Quantum Max Cut on a ring of 7 with third-neighbour bonds, with weights

On 7 qubits, hᵢⱼ = (1 − SWAPᵢⱼ)/2 projects on a singlet. Bound the top eigenvalue λ of Σ w hᵢⱼ over the 14 edges:
w = 2 on 2–3, 2–5, 2–6, 3–4, 3–6, 3–7, 4–7, 5–6, 6–7
w = 1 on 1–2, 1–4, 1–5, 1–7, 4–5

Bounds are rounded outwards (lower ones down, upper ones up). Percentages come from the printed bounds, and the share of λ that the matching achieves is rounded down.

Any state's score bounds λ from below. A maximum cut, {1,3,5,7} | {2,4,6}, misses 1–5, 1–7, 2–6, 3–7, and scores 17/2 as a product state. Singlets on the matching 2–5, 3–4, 6–7 leave 1/4 on the other edges, and score 6 + 17/4 = 10.25.

From above, a star of d edges has Σh ≤ (d+1)/2, so the positive parts of 2⟨h⟩ − 1 form a fractional matching. Its dual, yᵢ + yⱼ ≥ w with y = 1 on {2…7} (0 elsewhere), gives λ ≤ (23 + 6)/2 = 14.5.

Squares of Hermitian operators are nonnegative, and expand by h² = h and {hᵢⱼ, hᵢₖ} = (hᵢⱼ + hᵢₖ − hⱼₖ)/2. Images are under (2 7)(3 6)(4 5).
  (10 − 4(h₁₂ + h₂₆) − 5(h₂₃ + h₂₅))² = 100 − 36(h₁₂ + h₂₆) − 42.5(h₂₃ + h₂₅) − 10(h₁₃ + h₁₅ + h₃₆ + h₅₆) − 8h₁₆ − 12.5h₃₅, weight 4, 2 images
  (6 − 3(h₂₃ + h₃₄) − 2(h₃₆ + h₃₇))² = 36 − 16.5(h₂₃ + h₃₄) − 12(h₃₆ + h₃₇) − 4.5h₂₄ − 3(h₂₆ + h₂₇ + h₄₆ + h₄₇) − 2h₆₇, weight 17, 2 images
  (5 − 2(h₁₄ + h₃₄ + h₄₅) − 3h₄₇)² = 25 − 9(h₁₄ + h₃₄ + h₄₅) − 12h₄₇ − 2(h₁₃ + h₁₅ + h₃₅) − 3(h₁₇ + h₃₇ + h₅₇), weight 13, 2 images
  (3 − 2(h₁₂ + h₁₅ + h₂₅))² = 9 − 6(h₁₂ + h₁₅ + h₂₅), weight 10, 2 images
  (3 − 2(h₂₅ + h₂₆ + h₅₆))² = 9 − 6(h₂₅ + h₂₆ + h₅₆), weight 8, 2 images
The weighted sum is ≥ 0, with constant 2×4×100 + 2×17×36 + 2×13×25 + 2×10×9 + 2×8×9 = 2998. Dropping non-edges, each coefficient of −h should reach 243w:
  1–2, 1–7: 4×36 + 13×3 + 10×6 = 243
  1–4, 1–5: 4×10 + 13×9 + 13×2 + 10×6 = 243
  2–3, 6–7: 4×42.5 + 17×16.5 + 17×2 = 484.5, short by 1.5 each
  2–5, 4–7: 4×42.5 + 17×3 + 13×12 + 10×6 + 8×6 = 485, short by 1 each
  2–6, 3–7: 4×36 + 17×3 + 17×12 + 13×3 + 8×6 = 486
  3–4, 5–6: 4×10 + 17×16.5 + 13×9 + 8×6 = 485.5, short by 0.5 each
  3–6: 2×4×10 + 2×17×12 = 488
  4–5: 2×13×9 = 234, short by 9
Since h ≤ 1, λ ≤ (2998 + 15)/243 < 12.3992.

Diagonalization certifies 11.54264 ≤ λ ≤ 11.54265. Measured from the lower end, the stars are 26% off and these squares 7.4%. At level k of a hierarchy, a semidefinite program finds the best sum of squares of degree-k polynomials in Paulis or swaps:
  Pauli level 1 (12 moments): λ ≤ 15.2858, 32% off
  swap level 1 (69 moments): λ ≤ 11.7492, 1.8% off
  Pauli level 2 (69 moments): λ ≤ 11.6690, 1.1% off
  swap level 2 (125 moments, 0.6 s): λ ≤ 11.54265, <0.001% off

Uncertified ⟨h⟩ at swap level 1 (in brackets, the top eigenstate), for one edge of each symmetry class: 0.55 (0.38) on 1–2, 0.31 (0.24) on 1–4, 0.73 (0.77) on 2–3, 0.53 (0.69) on 2–5, 0.23 (0.16) on 2–6, 0.66 (0.58) on 3–4, 0.42 (0.45) on 3–6, 0.61 (0.61) on 4–5. The relaxation puts 7.746 on the 21 pairs within {1…7}, where a total spin ≥ 1/2 allows (7 − 1)(7 + 3)/8 = 7.5. That constraint alone gives 11.5861, closing 79% of the gap.

Total spin 7/2 scores 0. For each lower total spin S, the top eigenvalue, and its bound from swap level 1 with ⟨hS²⟩ = S(S+1)⟨h⟩ imposed:
  S = 5/2, irrep [6,1], dimension 7 − 1 = 6: x/2 ≈ 5.611, where x³ − 24x² + 181x − 422 = 0; bound 5.612
  S = 3/2, irrep [5,2], dimension 21 − 7 = 14: 9.446; bound 9.496
  S = 1/2, irrep [4,3], dimension 35 − 21 = 14: 11.543; bound 11.578
Only S = 1/2 has a bound reaching λ.

By the printed squares alone, the matching achieves 10.25/12.3992 ≥ 82.6% of λ.